⁷⁰Se in Elliott's model with Majorana exchange and spin–orbit coupling: Casimir bounds

⁷⁰Se is modelled as 14 protons and 16 neutrons in the pf shell, a finite basis of ten oscillator orbitals, outside ⁴⁰Ca. In MeV,
H = −0.01 Q·Q − M − 0.5 Σl·s,
where Q = Σ √(16π/5) r²Y₂ is Elliott's quadrupole operator within the shell (oscillator length 1), M sums the exchange of positions over all pairs, and Σl·s is the spin–orbit coupling. Bound the ground-state energy E.

Bounds are rounded outwards (lower ones down, upper ones up). Gaps come from the printed numbers.

E is at least the sum of the terms' separate minima, which group theory bounds. Q·Q = 4C − 3L(L + 1) ≤ 4C, with the SU(3) Casimir C = λ² + μ² + λμ + 3λ + 3μ. The orbital symmetry is a Young diagram of 30 boxes, with at most four columns (for the four spin–isospin states), the first two holding at least 16. Its greatest C comes from giving its rows to orbitals (n_z, n_x, n_y) in an extreme order, with λ = Σ(n_z − n_x) and μ = Σ(n_x − n_y). For [4 4 4 4 4 4 4 2],
4·(3,0,0) + 4·(2,1,0) + 4·(1,2,0) + 4·(2,0,1) + 4·(0,3,0) + 4·(1,1,1) + 4·(0,2,1) + 2·(1,0,2) = (38, 36, 16), so (λ, μ) = (2, 20) and C = 510.
Another order gives 4·(3,0,0) + 4·(2,1,0) + 4·(2,0,1) + 4·(1,2,0) + 4·(1,1,1) + 4·(1,0,2) + 4·(0,3,0) + 2·(0,2,1) = (40, 32, 18), so (λ, μ) = (8, 14) and C = 438.
M is fixed by the diagram, as pairs in a row minus pairs in a column: 43 − 98 = −55.
The best eight of the 23 diagrams are:
diagram | quanta | (λ, μ) | C | M | −0.04 C − M
[4 4 4 4 4 4 4 2] | (38, 36, 16) | (2, 20) | 510 | −55 | 34.6
[4 4 4 4 4 4 4 1 1] | 4·(3,0,0) + 4·(2,1,0) + 4·(1,2,0) + 4·(2,0,1) + 4·(0,3,0) + 4·(1,1,1) + 4·(0,2,1) + (1,0,2) + (0,1,2) = (37, 37, 16) | (0, 21) | 504 | −57 | 36.84
[4 4 4 4 4 4 3 3] | 4·(3,0,0) + 4·(2,1,0) + 4·(2,0,1) + 4·(1,2,0) + 4·(1,1,1) + 4·(0,3,0) + 3·(1,0,2) + 3·(0,2,1) = (39, 34, 17) | (5, 17) | 465 | −57 | 38.4
[4 4 4 4 4 4 3 2 1] | 4·(3,0,0) + 4·(2,1,0) + 4·(1,2,0) + 4·(2,0,1) + 4·(0,3,0) + 4·(1,1,1) + 3·(0,2,1) + 2·(1,0,2) + (0,1,2) = (38, 35, 17) | (3, 18) | 450 | −60 | 42
[4 4 4 4 4 4 2 2 2] | 4·(3,0,0) + 4·(2,1,0) + 4·(2,0,1) + 4·(1,2,0) + 4·(1,1,1) + 4·(0,3,0) + 2·(1,0,2) + 2·(0,2,1) + 2·(0,1,2) = (38, 34, 18) | (4, 16) | 396 | −63 | 47.16
[4 4 4 4 4 3 3 3 1] | 4·(3,0,0) + 4·(2,1,0) + 4·(1,2,0) + 4·(2,0,1) + 4·(0,3,0) + 3·(1,1,1) + 3·(0,2,1) + 3·(1,0,2) + (0,1,2) = (38, 34, 18) | (4, 16) | 396 | −63 | 47.16
[4 4 4 4 4 4 3 1 1 1] | 4·(3,0,0) + 4·(2,1,0) + 4·(1,2,0) + 4·(2,0,1) + 4·(0,3,0) + 4·(1,1,1) + 3·(0,2,1) + (1,0,2) + (0,1,2) + (0,0,3) = (37, 35, 18) | (2, 17) | 384 | −63 | 47.64
[4 4 4 4 4 3 3 2 2] | 4·(3,0,0) + 4·(2,1,0) + 4·(1,2,0) + 4·(2,0,1) + 4·(0,3,0) + 3·(1,1,1) + 3·(0,2,1) + 2·(1,0,2) + 2·(0,1,2) = (37, 35, 18) | (2, 17) | 384 | −65 | 49.64

Next, l·s is 3/2 in f7/2, 1/2 in p3/2, −1 in p1/2 and −2 in f5/2. Filling in that order with protons and with neutrons, Σl·s ≤ [8·(3/2) + 4·(1/2) + 2·(−1)] + [8·(3/2) + 4·(1/2) + 2·(−1) + 2·(−2)] = 20. Together, E ≥ 34.6 − 0.5·20 = 24.6 MeV.

The density-matrix conditions DQG (⟨O†O⟩ ≥ 0 for O quadratic in the nucleon operators) and T1, T2 (⟨O†O + OO†⟩ ≥ 0 for cubic O), averaged over isospin with ⟨T²⟩ ≥ 2, treat the terms together. The caps Q·Q ≤ 2040, M ≤ −55 and Σl·s ≤ 20 can be added to them. Gaps to the best upper bound are shares of the quadrupole energy's cap, 20.4 MeV, and the relaxations' means are uncertified.
method | bound | gap | ⟨Q·Q⟩ | ⟨M⟩ | ⟨Σl·s⟩ | time
separate minima | ≥ 24.60 | 53% | – | – | – | –
DQG | ≥ 27.63 | 38% | 2558.15 | −53.63 | 0.83 | 0.3 s
DQG, caps | ≥ 31.05 | 21% | 2040.00 | −55.00 | 7.08 | 0.3 s
DQG, T1, T2 | ≥ 31.78 | 18% | 2118.04 | −54.11 | 2.30 | 26 s
DQG, T1, T2, caps | ≥ 32.27 | 15% | 2040.00 | −55.00 | 4.65 | 30 s
Hartree–Fock | ≤ 35.35 | – | 1887.33 | −55.32 | 2.21 | 0.5 s

The DQG optimum exceeds Q·Q's cap by 518.15 and M's cap by 1.37. Adding one cap alone raises its bound to 31.04 for Q·Q and 28.67 for M, and the other changes nothing to these digits. With T1 and T2, the optimum exceeds Q·Q's cap by 78.04 and M's cap by 0.89. In the best trial state, the terms fall short of their caps by 0.01·(2040 − 1887.33) ≈ 1.53 MeV (Q·Q), 1·(−55 − (−55.32)) ≈ 0.32 MeV (M) and 0.5·(20 − 2.21) ≈ 8.90 MeV (Σl·s). In all, 32.27 ≤ E ≤ 35.35 MeV, with the lower bound from the row for DQG, T1, T2 and caps, whose own certificate isn't printed. Since no other term can pass its cap, the ground state has ⟨Q·Q⟩ ≥ (−35.35 − 1·(−55) − 0.5·20)/0.01 ≥ 965.